H₆⁵⁺ as a trigonal prism: a lower bound from the local energy of a combination of Slater functions

An electron moves around these fixed nuclei, with positions (x, y, z) in bohr:
  1: charge 1 at (0.81, 0, 0.7)
  2: charge 1 at (−0.4, 0.7, 0.7)
  3: charge 1 at (−0.4, −0.7, 0.7)
  4: charge 1 at (0.81, 0, −0.7)
  5: charge 1 at (−0.4, 0.7, −0.7)
  6: charge 1 at (−0.4, −0.7, −0.7)
E is the ground-state energy. In atomic units, without the constant repulsion between the nuclei, H = −∇²/2 + V, where V is the sum over the nuclei of −(charge)/(distance from the nucleus). Write Δ for ∇².
A variational calculation with many Gaussians gives E ≈ −4.2360 (computed). The task is to prove a lower bound without a basis set.

Terms that are alike share a coefficient, and are written as sums:
  Σ is over all the nuclei
  Σ_K is over the pairs (1, 2), (1, 3), (2, 3), (4, 5), (4, 6) and (5, 6), 1.4 apart
  Σ_M is over the pairs (1, 5), (1, 6), (2, 4), (2, 6), (3, 4) and (3, 5), 2.0 apart
  Σ_T is over the triples (1, 2, 3) and (4, 5, 6)
Inside a sum, a, b and d are the electron's distances from the first, second and third nucleus. So |∇a| = 1 and Δa = 2/a, and c = ∇a·∇b is the cosine of the angle between the directions to the two nuclei. Also r² = x² + y² + z².

For a positive function P, which may have cusps but no kink across a surface, the local energy of φ = P is
  W = Hφ/φ = V − ΔP/(2P).
For any state ψ, integration by parts gives ⟨ψ|H − W|ψ⟩ = ∫|∇ψ − ψ∇φ/φ|²/2 ≥ 0, so E ≥ inf W (Barta's inequality). If P is a linear combination of fixed functions, W ≥ a given bound is one linear constraint on the coefficients for each point, so the best bound comes from linear programs, and needs no integrals. Only a few constraints are active. Adding a multiple of f to P changes W at the rate ((V − W)f − Δf/2)/P. The sum of these rates, weighted by the active constraints' Lagrange multipliers, is the rate at which the best bound starts to change, so it gives the coefficient's sign. The exception is an f that outgrows P far away, as a negative coefficient would then make P negative. Limits are for ε → 0⁺. Where W diverges, the constraint is that its leading coefficient is not negative, and the rates are those of that coefficient. The rates use the printed coefficients. Multipliers and optimized values are only computed. The multipliers add up to 1, apart from those where W diverges, and negligible ones are left out. “Proved” means that P > 0 and W ≥ the bound were verified for all configurations by interval arithmetic on boxes, with 1/r as a coordinate far away, and with each pole bounded through its coefficient. Proved bounds are rounded down, and the gaps and their percentages come from the bounds and E as printed.

Far away, W tends to −k²/2 if P falls off as exp(−kr), so the bound can only approach E if k ≤ √(−2E) ≈ 2.91. Start with equal orbitals on all the nuclei, P = Σ(exp(−2.7a)). At a nucleus, W has a pole with coefficient 2.7/P minus the charge. For one nucleus of each kind:
  nucleus 1: P ≈ 1.078, coefficient 1.505
No pole is negative, and E ≥ −6.8 is proved, which leaves a gap of 2.6 to the computed E. W is lowest at (0, 0, 0), 1.1 from nuclei 1, 2, 3, 4, 5 and 6, which is constraint (1).

Each new term comes from a scan of simple ones, with exponents and constants sized from the variational calculation. Every candidate in turn is added, with all the coefficients roughly optimized, and is set aside if that fails or makes them very large. One of the rest is picked by how close its bound comes to the computed E, with a penalty for a long formula. The other candidates shown are sampled afterwards, favouring those that gain, but leaving out any that beat it or nearly tie. Pairs of the candidates shown are tried too, though some may be skipped. A pair is kept only if it looks clearly better than those tried that include the term picked and have no tiny coefficient. These tries are reported only when they are adopted.

Round 1. About 60 candidates are tried for a term βf, including these:
  f = Σ_M(ab exp(−2a − 2b)), Δf = Σ_M((2a/b + 2b/a − 8a − 8b + 2c + 8ab − 4ac − 4bc + 8abc) exp(−2a − 2b)).
  f = Σ_K((a² − b²) exp(−4a) + (b² − a²) exp(−4b)), Δf = Σ_K((−24a + 8b²/a + 16a² − 16b² + 16bc) exp(−4a) + (8a²/b − 24b − 16a² + 16ac + 16b²) exp(−4b)).
  f = Σ_M((a + b) exp(−1.35a − 1.35b)), Δf = Σ_M((2/a − 2.7(a + b)/a + 2/b − 2.7(a + b)/b − 5.4(1 + c) + 3.645(1 + c)(a + b)) exp(−1.35a − 1.35b)). It outgrows P far away, so β ≥ 0.
  f = Σ_M(exp(−2.7a − 1.35b) + exp(−1.35a − 2.7b)), Δf = Σ_M((−5.4/a − 2.7/b + 1.8225(5 + 4c)) exp(−2.7a − 1.35b) + (−2.7/a − 5.4/b + 1.8225(5 + 4c)) exp(−1.35a − 2.7b)).
With all the coefficients optimized again:
  f | rate at (1) | best β | bound
  Σ_M(ab exp(−2a − 2b)) | 1.0 | 5.5 | −5.02
  Σ_K((a² − b²) exp(−4a) + (b² − a²) exp(−4b)) | 3.7 | 0.14 | −6.23
  Σ_M((a + b) exp(−1.35a − 1.35b)) | 5.6 | 3.9 | −4.64
  Σ_M(exp(−2.7a − 1.35b) + exp(−1.35a − 2.7b)) | 1.4 | 1.3 | −5.85
Keep Σ_M((a + b) exp(−1.35a − 1.35b)), so that P = Σ(exp(−2.7a)) + β Σ_M((a + b) exp(−1.35a − 1.35b)).
With β = 4, E ≥ −4.65 is proved, which leaves a gap of 0.41.
At the optimum, the active constraint is:
  (1) (0.4, 0, 0.6), 0.42 from nucleus 1: multiplier 1

Round 2. About 60 candidates are tried for a term γf, including these:
  f = Σ_M(exp(−2a − 2b)), Δf = Σ_M((−4/a − 4/b + 8 + 8c) exp(−2a − 2b)).
  f = Σ(a² exp(−2.7a)), Δf = Σ((6 − 16.2a + 7.29a²) exp(−2.7a)). It outgrows P far away, so γ ≥ 0.
  f = Σ_M((a² − b²) exp(−4a) + (b² − a²) exp(−4b)), Δf = Σ_M((−24a + 8b²/a + 16a² − 16b² + 16bc) exp(−4a) + (8a²/b − 24b − 16a² + 16ac + 16b²) exp(−4b)).
  f = Σ_K(b exp(−2.7a) + a exp(−2.7b)), Δf = Σ_K((2/b − 5.4b/a + 7.29b − 5.4c) exp(−2.7a) + (2/a − 5.4a/b + 7.29a − 5.4c) exp(−2.7b)).
  f = Σ_M(b exp(−2.7a) + a exp(−2.7b)), Δf = Σ_M((2/b − 5.4b/a + 7.29b − 5.4c) exp(−2.7a) + (2/a − 5.4a/b + 7.29a − 5.4c) exp(−2.7b)).
  f = Σ_T(abd exp(−0.9a − 0.9b − 0.9d)). It outgrows P far away, so γ ≥ 0.
One more from the sample is left out, because its weighted sum of rates is unreliable.
With all the coefficients optimized again:
  f | rate at (1) | best γ | bound
  Σ_M(exp(−2a − 2b)) | 0.020 | 2.7 | −4.62
  Σ(a² exp(−2.7a)) | −0.12 | no gain (meaning under about 1% of what is left to gain)
  Σ_M((a² − b²) exp(−4a) + (b² − a²) exp(−4b)) | 2.0 | 0.032 | −4.58
  Σ_K(b exp(−2.7a) + a exp(−2.7b)) | −0.87 | −0.18 | −4.45
  Σ_M(b exp(−2.7a) + a exp(−2.7b)) | −0.66 | −0.14 | −4.54
  Σ_T(abd exp(−0.9a − 0.9b − 0.9d)) | −0.055 | no gain
Keep Σ_K(b exp(−2.7a) + a exp(−2.7b)), so that P = Σ(exp(−2.7a)) + β Σ_M((a + b) exp(−1.35a − 1.35b)) + γ Σ_K(b exp(−2.7a) + a exp(−2.7b)).
With γ = −0.175 and β = 2.3, E ≥ −4.46 is proved, which leaves a gap of 0.22.
At the optimum, the active constraints are:
  (1) (0, 0, 0.6), 0.81 from nuclei 2 and 3: multiplier 0.62
  (2) (0.72, 0, 0.34), 0.37 from nucleus 1: multiplier 0.2
  (3) (1.1, 0, 0.6), 0.31 from nucleus 1: multiplier 0.18

Round 3. So far k = 2.7. Try other values in P = Σ(exp(−ka)) + β Σ_M((a + b) exp(−0.5ka − 0.5kb)) + γ Σ_K(b exp(−ka) + a exp(−kb)), optimizing the coefficients for each:
  k = 2: −4.903
  k = 2.3: −4.703
  k = 2.5: −4.558
  k = 2.7: −4.449
  k = 2.9: −4.488
So k stays at 2.7.
The search went further, but those steps are left out, as each gained little or was not proved.

In all, P = Σ(exp(−2.7a)) + 2.3 Σ_M((a + b) exp(−1.35a − 1.35b)) − 0.175 Σ_K(b exp(−2.7a) + a exp(−2.7b))
gives E ≥ −4.46. The gap is 5.3% of the binding energy, −E.